Proving the ground-state spin of a seven-site cluster with 12 bonds as a hopping varies

The seven sites have one orbital each, and the 12 bonds are 1–2–…–7, 1–4, 1–6, 2–5, 2–6, 3–5 and 3–6. The Hamiltonian is H = −Σ tᵢⱼhᵢⱼ + U Σ nᵢ↑nᵢ↓, where hᵢⱼ = Σσ (c†ᵢσ cⱼσ + h.c.) hops along a bond. The hopping tᵢⱼ is −1.5 on 3–6 and 5–6, and −1 on the other bonds, with U = 8.

Let H(λ) be this Hamiltonian with the hopping on 1–4 multiplied by λ. E(S) is the finite model's lowest energy with six electrons and total spin S. Which spin is lowest at each point of 0.6 ≤ λ ≤ 1.2?

Lower bounds are rounded down, intervals where the spin is proved are rounded inwards, and those that contain a crossing outwards. Percentages come from the printed intervals.

Values on a grid prove nothing in between, but each E is a minimum of functions linear in λ, and so is concave. It therefore lies above the chord through any two lower bounds, between their points, and below the straight line ⟨H(λ)⟩ of any one trial state, whose slope is that state's hopping energy on the scaled bonds per unit λ. The lower bounds below come from verified Cholesky factorizations (the numbers of multiplets are 490 for S = 0 and 588 for S = 1; 0.6 s in all), and the lines from the lowest state at each point, rounded upwards.

λ | E(0) ≥ | line above E(0) | E(1) ≥ | line above E(1) | other spins ≥
0.6 | −5.0800 | −5.1252 + 0.0756λ | −5.0449 | −5.0404 − 0.0072λ | −4.7772
0.8 | −5.0687 | −5.0942 + 0.0319λ | −5.0505 | −5.0082 − 0.0527λ | −4.7964
0.88 | −5.0674 | −5.0669 − 0.0004λ | −5.0632 | −4.5101 − 0.6284λ | −4.8162
0.9 | −5.0675 | −5.057 − 0.0115λ | −5.0773 | −4.4077 − 0.7439λ | −4.8235
1.2 | −5.1433 | −4.3264 − 0.6806λ | −5.3392 | −4.1718 − 0.9728λ | −5.0419

The lines above E(1) from λ = 0.9 and 1.2 meet at λ ≈ 1.03058, at a height of −5.1743. The nearest rival chord, under E(0), is at −5.1005 there and clears both ends too, so S = 1 on that whole interval. Between λ = 0.88 and 0.9, the chord under E(1) minus the line −5.0669 − 0.0004λ above E(0) goes from 0.004052 to −0.01004, which gives S = 0 from 0.88 up to 0.8857. Between λ = 0.9 and 0.88, the chord under E(0) minus the line −4.4077 − 0.7439λ above E(1) goes from 0.00971 to −0.005068, which gives S = 1 from 0.9 down to 0.8869. The points were chosen one at a time, each near the middle of a long stretch that was still open. Using every interval's chords and the lines from its two ends, they decide this much:

point added | proved | share of the range left open
0.6 and 1.2 | S = 0 on (0.6, 0.661); S = 1 on (0.975, 1.2) | 52%
0.8 | S = 0 on (0.6, 0.824); S = 1 on (0.951, 1.2) | 21%
0.9 | S = 0 on (0.6, 0.861); S = 1 on (0.888, 1.2) | 4.5%
0.88 | S = 0 on (0.6, 0.8857); S = 1 on (0.8869, 1.2) | 0.20%

The singlet and the triplet cross somewhere in 0.8857 ≤ λ ≤ 0.8869. At λ = 0.88 their lines' slopes are −0.0004 and −0.6284, so raising λ favours the triplet.